Local energies for the Ising model in a tilted field on two triangles that share a side

The bonds ⟨ij⟩ are 1–2, 1–3, 2–3, 2–4, 3–4. With Pauli matrices, H = Σ J ZᵢZⱼ − Σ h Xᵢ − Σ b Zᵢ. Enclose the lowest eigenvalue E₀ for
  (a) J = 1; h = 3; b = 1
  (b) J = 1; h = 2; b = 3
  (c) J = 1; h = 2; b = 1

Bounds are rounded outwards (lower ones down, upper ones up). Percentages come from the rounded numbers as printed.

(a) No off-diagonal element is positive, so by Perron–Frobenius some ground state is nonnegative and has every symmetry. Up to the site permutations (1 4) and (2 3), the amplitudes (with their weights) are ψ₁ on ↑↑↑↑ (1), ψ₂ on ↓↑↑↑ (2), ψ₃ on ↑↓↑↑ (2), ψ₄ on ↓↓↑↑ (4), ψ₅ on ↓↑↑↓ (1), ψ₆ on ↑↓↓↑ (1), ψ₇ on ↓↓↓↑ (2), ψ₈ on ↓↓↑↓ (2), ψ₉ on ↓↓↓↓ (1). The weight w counts the configurations that share an amplitude. H is symmetric for the squared norm Σ wψ², and ⟨H⟩ = Σ wψ(Hψ)/Σ wψ². On the amplitudes, H acts as
  (Hψ)₁ = ψ₁ − 6ψ₂ − 6ψ₃
  (Hψ)₂ = −3ψ₁ − ψ₂ − 6ψ₄ − 3ψ₅
  (Hψ)₃ = −3ψ₁ − 3ψ₃ − 6ψ₄ − 3ψ₆
  (Hψ)₄ = −3ψ₂ − 3ψ₃ − ψ₄ − 3ψ₇ − 3ψ₈
  (Hψ)₅ = −6ψ₂ − 3ψ₅ − 6ψ₈
  (Hψ)₆ = −6ψ₃ − 3ψ₆ − 6ψ₇
  (Hψ)₇ = −6ψ₄ − 3ψ₆ + 3ψ₇ − 3ψ₉
  (Hψ)₈ = −6ψ₄ − 3ψ₅ + ψ₈ − 3ψ₉
  (Hψ)₉ = −6ψ₇ − 6ψ₈ + 9ψ₉
The row sums are −11, −13, −15, −13, −15, −15, −9, −11, −3, so E₀ ≥ −15 (Gershgorin).

For any positive ψ, the lowest level is a weighted average of the entry-by-entry ratios Hψ/ψ, as the overlap of ψ with that nonnegative ground state shows. So the least ratio is a lower bound (Barta), while ⟨H⟩ is an upper bound. ψ = (4, 4, 5, 4, 4, 5, 3, 3, 2) gives Hψ = (−50, −52, −66, −49, −54, −63, −36, −39, −18), with ratios −12.5, −13, −13.2, −12.25, −13.5, −12.6, −12, −13, −9. The least gives E₀ ≥ −27/2 = −13.5, and ⟨H⟩ = (−200 − 416 − 660 − 784 − 216 − 315 − 216 − 234 − 36)/(16 + 32 + 50 + 64 + 16 + 25 + 18 + 18 + 4) = −3077/243 ≤ −12.6625.

ψ = (15, 15, 19, 14, 16, 18, 10, 11, 6) gives Hψ = (−189, −192, −240, −179, −204, −228, −126, −139, −72), with ratios of about −12.6, −12.8, −12.63, −12.79, −12.75, −12.67, −12.6, −12.64, −12. The least gives E₀ ≥ −64/5 = −12.8, and ⟨H⟩ = (−2835 − 5760 − 9120 − 10024 − 3264 − 4104 − 2520 − 3058 − 432)/(225 + 450 + 722 + 784 + 256 + 324 + 200 + 242 + 36) ≤ −12.6943.

Hence −12.8 ≤ E₀ ≤ −12.6943, a gap of 1.1% of the trial energy's depth below the best unsymmetrized configuration (at −3). Numerically (uncertified) E₀ ≈ −12.6953, so the lower bound has over 99% of the slack.

(b) Now
  (Hψ)₁ = −7ψ₁ − 4ψ₂ − 4ψ₃
  (Hψ)₂ = −2ψ₁ − 5ψ₂ − 4ψ₄ − 2ψ₅
  (Hψ)₃ = −2ψ₁ − 7ψ₃ − 4ψ₄ − 2ψ₆
  (Hψ)₄ = −2ψ₂ − 2ψ₃ − ψ₄ − 2ψ₇ − 2ψ₈
  (Hψ)₅ = −4ψ₂ − 3ψ₅ − 4ψ₈
  (Hψ)₆ = −4ψ₃ − 3ψ₆ − 4ψ₇
  (Hψ)₇ = −4ψ₄ − 2ψ₆ + 7ψ₇ − 2ψ₉
  (Hψ)₈ = −4ψ₄ − 2ψ₅ + 5ψ₈ − 2ψ₉
  (Hψ)₉ = −4ψ₇ − 4ψ₈ + 17ψ₉
The row sums are −15, −13, −15, −9, −11, −11, −1, −3, 9, so E₀ ≥ −15.

ψ = (5, 3, 4, 2, 2, 2, 1, 1, 1) gives Hψ = (−63, −37, −50, −20, −22, −26, −7, −9, 9), with ratios of about −12.6, −12.33, −12.5, −10, −11, −13, −7, −9, 9. The least gives E₀ ≥ −13, and ⟨H⟩ = (−315 − 222 − 400 − 160 − 44 − 52 − 14 − 18 + 9)/(25 + 18 + 32 + 16 + 4 + 4 + 2 + 2 + 1) = −152/13 ≤ −11.6923.

ψ = (19, 10, 14, 5, 6, 7, 2, 2, 1) gives Hψ = (−229, −120, −170, −61, −66, −85, −22, −24, 1), with ratios of about −12.05, −12, −12.14, −12.2, −11, −12.14, −11, −12, 1. The least gives E₀ ≥ −61/5 = −12.2, and ⟨H⟩ = (−4351 − 2400 − 4760 − 1220 − 396 − 595 − 88 − 96 + 1)/(361 + 200 + 392 + 100 + 36 + 49 + 8 + 8 + 1) = −927/77 ≤ −12.0389.

Hence −12.2 ≤ E₀ ≤ −12.0389, a gap of 3.2% of the trial energy's depth below the best unsymmetrized configuration (at −7). Numerically E₀ ≈ −12.0512, so the lower bound has 92% of the slack.

(c) Now
  (Hψ)₁ = ψ₁ − 4ψ₂ − 4ψ₃
  (Hψ)₂ = −2ψ₁ − ψ₂ − 4ψ₄ − 2ψ₅
  (Hψ)₃ = −2ψ₁ − 3ψ₃ − 4ψ₄ − 2ψ₆
  (Hψ)₄ = −2ψ₂ − 2ψ₃ − ψ₄ − 2ψ₇ − 2ψ₈
  (Hψ)₅ = −4ψ₂ − 3ψ₅ − 4ψ₈
  (Hψ)₆ = −4ψ₃ − 3ψ₆ − 4ψ₇
  (Hψ)₇ = −4ψ₄ − 2ψ₆ + 3ψ₇ − 2ψ₉
  (Hψ)₈ = −4ψ₄ − 2ψ₅ + ψ₈ − 2ψ₉
  (Hψ)₉ = −4ψ₇ − 4ψ₈ + 9ψ₉
The row sums are −7, −9, −11, −9, −11, −11, −5, −7, 1, so E₀ ≥ −11.

ψ = (4, 4, 6, 4, 5, 6, 3, 3, 2) gives Hψ = (−36, −38, −54, −36, −43, −54, −23, −27, −6), with ratios of about −9, −9.5, −9, −9, −8.6, −9, −7.67, −9, −3. The least gives E₀ ≥ −19/2 = −9.5, and ⟨H⟩ = (−144 − 304 − 648 − 576 − 215 − 324 − 138 − 162 − 12)/(16 + 32 + 72 + 64 + 25 + 36 + 18 + 18 + 4) = −841/95 ≤ −8.8526.

ψ = (12, 12, 17, 11, 14, 16, 7, 8, 4) gives Hψ = (−104, −108, −151, −99, −122, −144, −63, −72, −24), with ratios of about −8.67, −9, −8.88, −9, −8.71, −9, −9, −9, −6. The least gives E₀ ≥ −9, and ⟨H⟩ = (−1248 − 2592 − 5134 − 4356 − 1708 − 2304 − 882 − 1152 − 96)/(144 + 288 + 578 + 484 + 196 + 256 + 98 + 128 + 16) = −4868/547 ≤ −8.8994.

Hence −9 ≤ E₀ ≤ −8.8994, a gap of 1.7% of the trial energy's depth below the best unsymmetrized configuration (at −3). Numerically E₀ ≈ −8.9044, so the lower bound has 95% of the slack.